A triangle in the magnetic field B = 1.2

The vertices are (0, 0), (7, 0) and (0, 5). Bound the lowest eigenvalue λ₁ of the continuum (−i∇ − A)², with curl A = B and hard walls.

Bounds, including that on |A|, are rounded outwards (lower ones down, upper ones up). Percentages come from the printed bounds.

The flux is 1.2×17.5/2π = 3.34 quanta. Take A = B(−0.2x − 0.6y + 1.3, 0.4x + 0.2y − 1.1).

corner | A/B | squared
(0, 0) | (1.3, −1.1) | 2.9
(7, 0) | (−0.1, 1.7) | 2.9
(0, 5) | (−1.7, −0.1) | 2.9

So |A| ≤ 1.71B, and by the triangle inequality no √λₙ moves faster than 1.71 per unit of B. If the bound so carried for level n exceeds Ritz value n − 1, Lehmann–Goerisch restores tight lower bounds below n. Each step thus spends at least one level. At B = 0, where Lehmann–Goerisch starts the chain from Liu's bound on a higher level, 1.4506 ≤ λ₁ ≤ 1.4507. Each row carries one bound to the next field, checks it against the Ritz value below it, and encloses λ₁ there.

at the old B | new B | carried bound | Ritz | λ₁
λ₂₇ ≥ 24.67 | 0.01 | (√24.67 − 0.0171)² ≥ 24.50 | λ₂₆ ≤ 23.99 | 1.450 to 1.451
λ₂₅ ≥ 22.78 | 0.02 | (√22.78 − 0.0171)² ≥ 22.61 | λ₂₄ ≤ 22.21 | 1.450 to 1.451
λ₂₃ ≥ 21.07 | 0.03 | (√21.07 − 0.0171)² ≥ 20.91 | λ₂₂ ≤ 20.45 | 1.450 to 1.451
λ₂₂ ≥ 19.97 | 0.04 | (√19.97 − 0.0171)² ≥ 19.81 | λ₂₁ ≤ 19.53 | 1.450 to 1.451
λ₁₉ ≥ 18.14 | 0.07 | (√18.14 − 0.0513)² ≥ 17.70 | λ₁₈ ≤ 17.12 | 1.451 to 1.452
λ₁₈ ≥ 16.98 | 0.08 | (√16.98 − 0.0171)² ≥ 16.83 | λ₁₇ ≤ 16.39 | 1.452 to 1.453
λ₁₇ ≥ 16.26 | 0.11 | (√16.26 − 0.0513)² ≥ 15.84 | λ₁₆ ≤ 15.59 | 1.453 to 1.454
λ₁₆ ≥ 15.46 | 0.14 | (√15.46 − 0.0513)² ≥ 15.05 | λ₁₅ ≤ 14.80 | 1.454 to 1.455
λ₁₅ ≥ 14.70 | 0.22 | (√14.70 − 0.1368)² ≥ 13.66 | λ₁₄ ≤ 13.44 | 1.461 to 1.462
λ₁₄ ≥ 13.36 | 0.26 | (√13.36 − 0.0684)² ≥ 12.86 | λ₁₃ ≤ 12.79 | 1.465 to 1.466
λ₁₃ ≥ 12.66 | 0.28 | (√12.66 − 0.0342)² ≥ 12.41 | λ₁₂ ≤ 12.31 | 1.467 to 1.468
λ₁₂ ≥ 12.20 | 0.35 | (√12.20 − 0.1197)² ≥ 11.37 | λ₁₁ ≤ 11.27 | 1.477 to 1.478
λ₁₁ ≥ 11.20 | 0.42 | (√11.20 − 0.1197)² ≥ 10.41 | λ₁₀ ≤ 10.27 | 1.488 to 1.489
λ₁₀ ≥ 10.24 | 0.48 | (√10.24 − 0.1026)² ≥ 9.593 | λ₉ ≤ 9.540 | 1.500 to 1.501
λ₉ ≥ 9.498 | 0.59 | (√9.498 − 0.1881)² ≥ 8.373 | λ₈ ≤ 8.304 | 1.525 to 1.526
λ₈ ≥ 8.286 | 0.63 | (√8.286 − 0.0684)² ≥ 7.896 | λ₇ ≤ 7.832 | 1.536 to 1.537
λ₇ ≥ 7.823 | 0.74 | (√7.823 − 0.1881)² ≥ 6.806 | λ₆ ≤ 6.714 | 1.568 to 1.569
λ₆ ≥ 6.708 | 0.85 | (√6.708 − 0.1881)² ≥ 5.769 | λ₅ ≤ 5.704 | 1.604 to 1.605
λ₅ ≥ 5.700 | 0.94 | (√5.700 − 0.1539)² ≥ 4.988 | λ₄ ≤ 4.916 | 1.638 to 1.639
λ₄ ≥ 4.913 | 1.09 | (√4.913 − 0.2565)² ≥ 3.841 | λ₃ ≤ 3.793 | 1.701 to 1.702
λ₃ ≥ 3.791 | 1.2 | (√3.791 − 0.1881)² ≥ 3.093 | λ₂ ≤ 2.695 | 1.75340 to 1.75341

After 21 steps with 526 quintic functions (6.7 s), 1.75340 ≤ λ₁ ≤ 1.75341, a width of 0.0033% of the magnetic shift, which is about 1.75341 − 1.4506 = 0.30281. Also 2.694 ≤ λ₂ ≤ 2.695. The Landau bound λ₁ ≥ B reaches 68% of λ₁, and the diamagnetic bound, which is the field-free 1.4506, reaches 83%. Uncertified, the field-free state has the position covariance C ≈ [0.617, −0.140; −0.140, 0.435], so its shift B² det C/tr C ≈ 0.341 in the best linear gauge is 1.13 times the true one.